Quantum Max Cut on a tree with 9 vertices, with weights

On 9 qubits, hᵢⱼ = (1 − SWAPᵢⱼ)/2 projects on a singlet. Bound the top eigenvalue λ of Σ w hᵢⱼ over the 8 edges:
w = 3 on 6–7
w = 2 on 8–9
w = 1 on 1–2, 2–3, 3–4, 4–5, 4–6, 7–8

Bounds are rounded outwards (lower ones down, upper ones up). Percentages come from the printed bounds, and the share of λ that the matching achieves is rounded down.

Any state's score bounds λ from below. A maximum cut, {1,3,5,6,8} | {2,4,7,9}, takes every edge, and scores 11/2 as a product state. Singlets on the matching 1–2, 4–5, 6–7, 8–9 leave 1/4 on the other edges, and score 7 + 4/4 = 8.

From above, a star of d edges has Σh ≤ (d+1)/2, so the positive parts of 2⟨h⟩ − 1 form a fractional matching. Its dual, yᵢ + yⱼ ≥ w with y = 3 on {6}, 2 on {8} and 1 on {2,4} (0 elsewhere), gives λ ≤ (11 + 7)/2 = 9.

Squares of Hermitian operators are nonnegative, and expand by h² = h and {hᵢⱼ, hᵢₖ} = (hᵢⱼ + hᵢₖ − hⱼₖ)/2.
  (3 − 2(h₁₂ + h₂₃))² = 9 − 6(h₁₂ + h₂₃) − 2h₁₃, weight 80
  (8 − 5(h₃₄ + h₄₅) − h₄₆)² = 64 − 40(h₃₄ + h₄₅) − 10h₄₆ − 12.5h₃₅ − 2.5(h₃₆ + h₅₆), weight 12
  (9 − 2h₄₆ − 8h₆₇)² = 81 − 24h₄₆ − 72h₆₇ − 8h₄₇, weight 15
  (9 − 8h₆₇ − 2h₇₈)² = 81 − 72h₆₇ − 24h₇₈ − 8h₆₈, weight 5
  (8 − 2h₇₈ − 7h₈₉)² = 64 − 21h₇₈ − 56h₈₉ − 7h₇₉, weight 17
The weighted sum is ≥ 0, with constant 80×9 + 12×64 + 15×81 + 5×81 + 17×64 = 4196. Dropping non-edges, each coefficient of −h should reach 480w:
  1–2: 80×6 = 480
  2–3: 80×6 = 480
  3–4: 12×40 = 480
  4–5: 12×40 = 480
  4–6: 12×10 + 15×24 = 480
  6–7: 15×72 + 5×72 = 1440
  7–8: 5×24 + 17×21 = 477, short by 3
  8–9: 17×56 = 952, short by 8
Since h ≤ 1, λ ≤ (4196 + 11)/480 < 8.7646.

Diagonalization certifies 8.52018 ≤ λ ≤ 8.52019. Measured from the lower end, the stars are 5.6% off and these squares 2.9%. At level k of a hierarchy, a semidefinite program finds the best sum of squares of degree-k polynomials in Paulis or swaps:
  Pauli level 1 (36 moments): λ ≤ 11.0001, 29% off
  swap level 1 (414 moments): λ ≤ 8.5284, 0.096% off
  Pauli level 2 (414 moments, 0.2 s): λ ≤ 8.52090, 0.0085% off
  swap level 1 plus products of two edges (662 moments, 0.3 s): λ ≤ 8.52020, <0.001% off

Uncertified ⟨h⟩ at swap level 1 (in brackets, the top eigenstate): 0.82 (0.83) on 1–2, 0.64 (0.64) on 2–3, 0.64 (0.63) on 3–4, 0.82 (0.82) on 4–5, 0.37 (0.36) on 4–6, 0.98 (0.98) on 6–7, 0.34 (0.34) on 7–8, 0.99 (0.99) on 8–9.

Total spin 9/2 scores 0. For each lower total spin S, the top eigenvalue, and its bound from swap level 1 with ⟨hS²⟩ = S(S+1)⟨h⟩ imposed:
  S = 7/2, irrep [8,1], dimension 9 − 1 = 8: 3.635; bound 3.636
  S = 5/2, irrep [7,2], dimension 36 − 9 = 27: 5.677; bound 5.759
  S = 3/2, irrep [6,3], dimension 84 − 36 = 48: 7.426; bound 7.544
  S = 1/2, irrep [5,4], dimension 126 − 84 = 42: 8.520; bound 8.529
Only S = 1/2 has a bound reaching λ.

By the printed squares alone, the matching achieves 8/8.7646 ≥ 91.2% of λ.